A moment bootstrap for the depleted Kondo model on the square lattice at n = 1

Spin-½ electrons move on an infinite two-dimensional lattice with sites A and B in each cell. Each site i of kind A also has a localized spin ½, labelled i′. Each cell's bonds, with the far end's cell offset in brackets, are A–B, B–A(1,0), B–A(0,1), B–A(1,1). Each site has four bonds.

  H = −Σ_bonds t T_ij + Σ_sites J_K S_i·S_i′,

with T_ij = Σ_σ (c†_iσ c_jσ + h.c.), q_i = n_i − 1 and S_i the spin at i. Here t = 1; J_K = −8 on A; J_K = 0 on B. There is n = 1 electron per site, and e is the ground-state energy per site. Which families of operators raise the lower bound on e most?

Bounds on e are rounded outwards (lower ones down, upper ones up). Gaps and percentages come from the rounded bounds.

For any operators O_a, the matrix ⟨O_a† O_b⟩ is positive semidefinite. The expectation values (moments) of a ground state averaged over the symmetries of H, particle–hole included, obey this. So the least energy of all symmetric moments that do, and that have the given density, is a lower bound, which a sum of squares certifies. Sites are named by position, so B10 is site B of cell (1,0). The equations of motion
  [c↑(A11), H] = −[c↑(B00) + c↑(B01) + c↑(B10) + c↑(B11)] − 4(S(A11′)·σ c(A11))↑,
  [c↑(B00), H] = −[c↑(A00) + c↑(A01) + c↑(A10) + c↑(A11)]
suggest which O to try, with σ the Pauli matrices.

Positive density matrices on single bonds, kept throughout, give e ≥ −4.2474. At that optimum the amplitudes g = ⟨c†_i↑ c_j↑⟩ around the unprimed orbital of site A have Σg² = 4 × 0.4796² ≈ 0.920, above Pauli's limit ⟨n↑⟩(1 − ⟨n↑⟩) = 0.500 × 0.500 ≈ 0.250. Operators are taken from windows: those of radius 0 to 2, counted in bonds, around the sites A00 B00 A01 hold 3, 10 and 21 sites. Taking as O every c_i and c†_i in the largest window gives −2.6426. That optimum has Σg² = 4 × 0.2134² ≈ 0.182. The orbital is empty, spin up, spin down or doubly occupied with probabilities 0.032, 0.468, 0.468 and 0.032, for which Cauchy–Schwarz allows 0.468(√0.032 + √0.032)² ≈ 0.060, so no state has these moments. Adding b_iσ = (2n_i,−σ − 1)c_iσ and S_i′ c_i gives −2.2013. With windows of radius 0, 1 and 2 this bound is −3.5047, −2.2557 and −2.2013.

Upper bounds come from trial states. Uncorrelated sites, filled at random so as to minimize just the on-site terms, have energy −1. A Fermi sea among frozen local spins (a net spin of 0.26 per site) gives e ≤ −2.0254. Separate strips holding 3/4 of the bonds, in matrix-product states of bond dimension 50, give e ≤ −1.9127. A gap is the distance from a lower bound to −2.0254, relative to the energy −1 + 2.0254 = 1.0254 gained over the uncorrelated sites.

Each round now tries every remaining family and keeps the best. One-site operators fill the window of radius 2, and the others that of radius 1, which has 12 bonds. Here a pair i, j is a bond; a triple i, j, k is any three connected sites; l is two bonds from i. Adjoints and all spin components are included, and an index may be primed. The 3-site ρ is the density matrix of the sites A00 B00 A01, B00 A01 B01, A00 B00 A11 and B01 B10 A11. A ground state also has ⟨[H, O]⟩ = 0, which is tried for number-conserving O of low degree whose equation needs no new moments. Trials above a size limit were skipped. Each entry is the rise of the rounded lower bound, in percent of the distance 0.1759 from −2.2013 to the upper bound, and 0 stands for anything under 0.05.
family | new moments at first | round 1 | round 2 | round 3 | round 4 | round 5 | round 6
{n_i, n_i², S_i S_i′, S_i, c†_i c_j} | 211 | 0 | 0 | 0.1 | 0.7 | 0.2 | 0.1
{c_i c_i, c_i c_j} | 46 | 0 | 0 | 0.1 | 0.1 | 0 | 0
q_i c_j | 80 | 0 | 0 | 1.7 | 0.6 | 0.5 | kept
S_i c_j | 196 | 0.2 | 0.6 | kept | kept | kept | kept
c†_i c_j c_j | 80 | 0 | 0 | 0.8 | 0.7 | kept | kept
S_i b_j | 170 | 0 | 0 | 0.2 | 0.2 | 0.2 | 0.2
q_i b_j | 80 | 0 | 0 | 0 | 0.2 | 0.2 | 0
c†_i c_j c_k | 1112 | 0 | 0 | not tried | not tried | not tried | not tried
q_i q_j c_k | 543 | 0 | 0.1 | 0.1 | 0.2 | 0.2 | not tried
c_i c_j c_k | 168 | 0 | 0 | 0 | 0 | 0 | 0
S_i S_l | 247 | 0 | 0 | 0 | 0 | 0 | 0
3-site ρ | 394 | 0.5 | kept | kept | kept | kept | kept
⟨[H, O]⟩ = 0 | 0 | no equations | 0 | 2.1 | kept | kept | kept
Once S_i c_j is in, the gain from ⟨[H, O]⟩ = 0 grows from 0% to 2.1%. Once S_i c_j is in, the gain from q_i c_j grows from 0% to 1.7%.

In the ladder each row adds to those above it. The last columns are some uncertified means at one optimum. Sums and limits use their unrounded values.
added | moments | largest matrix | seconds for this solve alone | lower bound | gap | S_i·S_i′ on A | T_ij | Σg² | its Cauchy–Schwarz limit
bonds only | 14 | 5 | <0.1 | −4.2474 | 217% | 0.103 | 1.918 | 0.920 | 0.248
c_i | 19 | 21 | <0.1 | −2.6426 | 60% | 0.234 | 0.854 | 0.182 | 0.060
{b_i, S_i′ c_i} | 50 | 54 | <0.1 | −2.2013 | 17% | 0.164 | 0.773 | 0.149 | 0.226
3-site ρ | 444 | 54 | 0.3 | −2.2005 | 17% | 0.164 | 0.773 | 0.149 | 0.225
S_i c_j | 602 | 90 | 0.5 | −2.1995 | 17% | 0.163 | 0.773 | 0.149 | 0.225
⟨[H, O]⟩ = 0 | 602 | 90 | 0.9 | −2.1958 | 17% | 0.158 | 0.781 | 0.153 | 0.229
c†_i c_j c_j | 709 | 114 | 1 | −2.1945 | 16% | 0.160 | 0.778 | 0.151 | 0.225
q_i c_j | 846 | 138 | 1 | −2.1936 | 16% | 0.159 | 0.778 | 0.151 | 0.225
S_i b_j | 1217 | 174 | 2 | −2.1933 | 16% | 0.159 | 0.778 | 0.151 | 0.225
A spin with four neighbours has Σ_j S_i·S_j ≥ −1.5. In the row 'c_i', the unprimed orbital of site A holds a spin with probability 0.936, which allows −1.404, yet the sum is −1.905. The later rows respect this to 0.01 on that orbital.

From the bound −2.1933 after round 6, leaving out c_i costs 0.1817; {b_i, S_i′ c_i} costs 0.1579; S_i c_j costs 0.0071; 3-site ρ costs 0.0022; c†_i c_j c_j costs 0.0012; ⟨[H, O]⟩ = 0 costs 0.0012; q_i c_j costs 0.0008; S_i b_j costs 0.0003.

The gap 0.1679 of the best bound splits among the terms of H by the difference of their uncertified means:
term | coefficient per site | mean in the bound | in the best trial state | part of the gap
S_i·S_i′ on A | −4 | 0.1592 | 0.1520 | 0.029
T_ij | −2 | 0.7783 | 0.7088 | 0.139

Result: −2.1933 ≤ e ≤ −2.0254, a gap of 16%.